Building the Kantorovich potential of four electrons on 9 sites of a honeycomb lattice

A finite lattice model has four electrons, at most two per site. Along two unit vectors at 60°, the sites are A (1,0), B (2,0), C (0,1), D (2,1), E (3,1), F (0,2), G (3,2), H (2,3), J (0,4):

   A B
  C   D E
   F     G
        H
     J

The Coulomb pair energy 60/r is rounded to w = 60, 35, 30, 23, 20, 17, 17 at squared distances r² = 1, 3, 4, 7, 9, 12, 13. A pair on one site has w = 90. The mean occupations are ρ = A 0.25, B 0.3, C 0.25, D 0.4, E 0.5, F 0.3, G 0.7, H 0.7, J 0.6. A plan is a mixture of configurations (lists of occupied sites) with these means, and V is the least mean repulsion of any plan. No quantum state with these occupations has less.

The pair energies are
   A  B  C  D  E  F  G  H  J
A 90 60 60 35 23 35 17 17 17
B    90 35 60 35 30 23 20 17
C       90 30 20 60 17 17 20
D          90 60 35 35 30 23
E             90 23 60 35 20
F                90 20 23 30
G                   90 60 23
H                      90 35
J                         90

Given any potential u on the sites, call a configuration's repulsion minus its sum of u its net energy. If c is the lowest of the 414 net energies, averaging gives V ≥ c + Σ u_i ρ_i. Start from the Hartree potential Σ_j w_ij ρ_j, rounded: u = A 126, B 142, C 124, D 170, E 176, F 133, G 184, H 177, J 137. The lowest is BEHJ, with c = 162 − 142 − 176 − 177 − 137 = −470, so V ≥ −470 + 635.9 = 165.9.

If every lowest configuration has at most k electrons in a set S, but ρ(S) > k, raising u on S by δ gains δ(ρ(S) − k), until a fuller configuration ties. Each step scans many sets for an S with a large gain. It lists the configurations that are lowest, then one that ties with them soonest and its present net energy.
1. S = EFG has ρ = 1.5 but gets 1 from BEHJ. AEGJ has 2 there, at 160 − 126 − 176 − 184 − 137 = −463, so δ = 7. Now u = (126, 142, 124, 170, 183, 140, 191, 177, 137), c = −477, V ≥ 169.4.
2. S = CGH has ρ = 1.65 but gets 1 from AEGJ, BEHJ. CDGH has 3 there, at 189 − 124 − 170 − 191 − 177 = −473, so δ = 4/2 = 2. Now u = (126, 142, 126, 170, 183, 140, 193, 179, 137), c = −479, V ≥ 170.7.
3. S = ABCF has ρ = 1.1 but gets 1 from AEGJ, BEHJ, CDGH, CEGJ, DFGH. BEFH has 2 there, at 166 − 142 − 183 − 140 − 179 = −478, so δ = 1. Now u = (127, 143, 127, 170, 183, 141, 193, 179, 137), c = −480, V ≥ 170.8.
4. S = ACFHJ has ρ = 2.1 but gets 2 from AEGJ, BEFH, BEHJ, BFGH, CDGH, CEGJ, DFGH. AEHJ has 3 there, at 147 − 127 − 183 − 179 − 137 = −479, so δ = 1. Now u = (128, 143, 128, 170, 183, 142, 193, 180, 138), c = −482, V ≥ 170.9.
5. S = ABCDFJ has ρ = 2.1 but gets 2 from AEGJ, AEHJ, BEFH, BEHJ, BFGH, CDGH, CEGJ, CEHJ, DFGH. CDGJ has 3 there, at 148 − 128 − 170 − 193 − 138 = −481, so δ = 1. Now u = (129, 144, 129, 171, 183, 143, 193, 180, 139), c = −484, V ≥ 171.

The lowest configurations can now be mixed into ρ, and such a plan attains the bound:
probability | configuration | repulsion | sum of u
0.2 | BEHJ | 35 + 20 + 17 + 35 + 20 + 35 = 162 | 646
0.2 | DFGH | 35 + 35 + 30 + 20 + 23 + 60 = 203 | 687
0.15 | AEGJ | 23 + 17 + 17 + 60 + 20 + 23 = 160 | 644
0.1 | AEHJ | 23 + 17 + 17 + 35 + 20 + 35 = 147 | 631
0.1 | BFGH | 30 + 23 + 20 + 20 + 23 + 60 = 176 | 660
0.1 | CDGH | 30 + 17 + 17 + 35 + 30 + 60 = 189 | 673
0.1 | CDGJ | 30 + 17 + 20 + 35 + 23 + 23 = 148 | 632
0.05 | CEGJ | 20 + 17 + 20 + 60 + 20 + 23 = 160 | 644
Hence V = 0.2·162 + 0.2·203 + 0.15·160 + 0.1·147 + 0.1·176 + 0.1·189 + 0.1·148 + 0.05·160 = 171, which is 146.85 below the mean field, ½Σ_ij w_ij ρ_i ρ_j = 317.85. Relative to that 146.85, the gap was 3.5% initially, 1.1% after step 1, 0.14% after step 3 and 0.068% after step 4.

An error in the potential leaves the bound valid, at this price:
change | a lowest configuration | change in c | change in Σ u_i ρ_i | loss
u_G + 5 | AEGJ | −5 | 3.5 | 1.5
u_G − 5 | AEHJ | 0 | −3.5 | 3.5
u_J + 5 | AEGJ | −5 | 3 | 2
u_J − 5 | BEFH | 0 | −3 | 3
u_D + 5 | CDGH | −5 | 2 | 3
u_D − 5 | AEGJ | 0 | −2 | 2
u_F + 5 | BEFH | −5 | 1.5 | 3.5
u_F − 5 | AEGJ | 0 | −1.5 | 1.5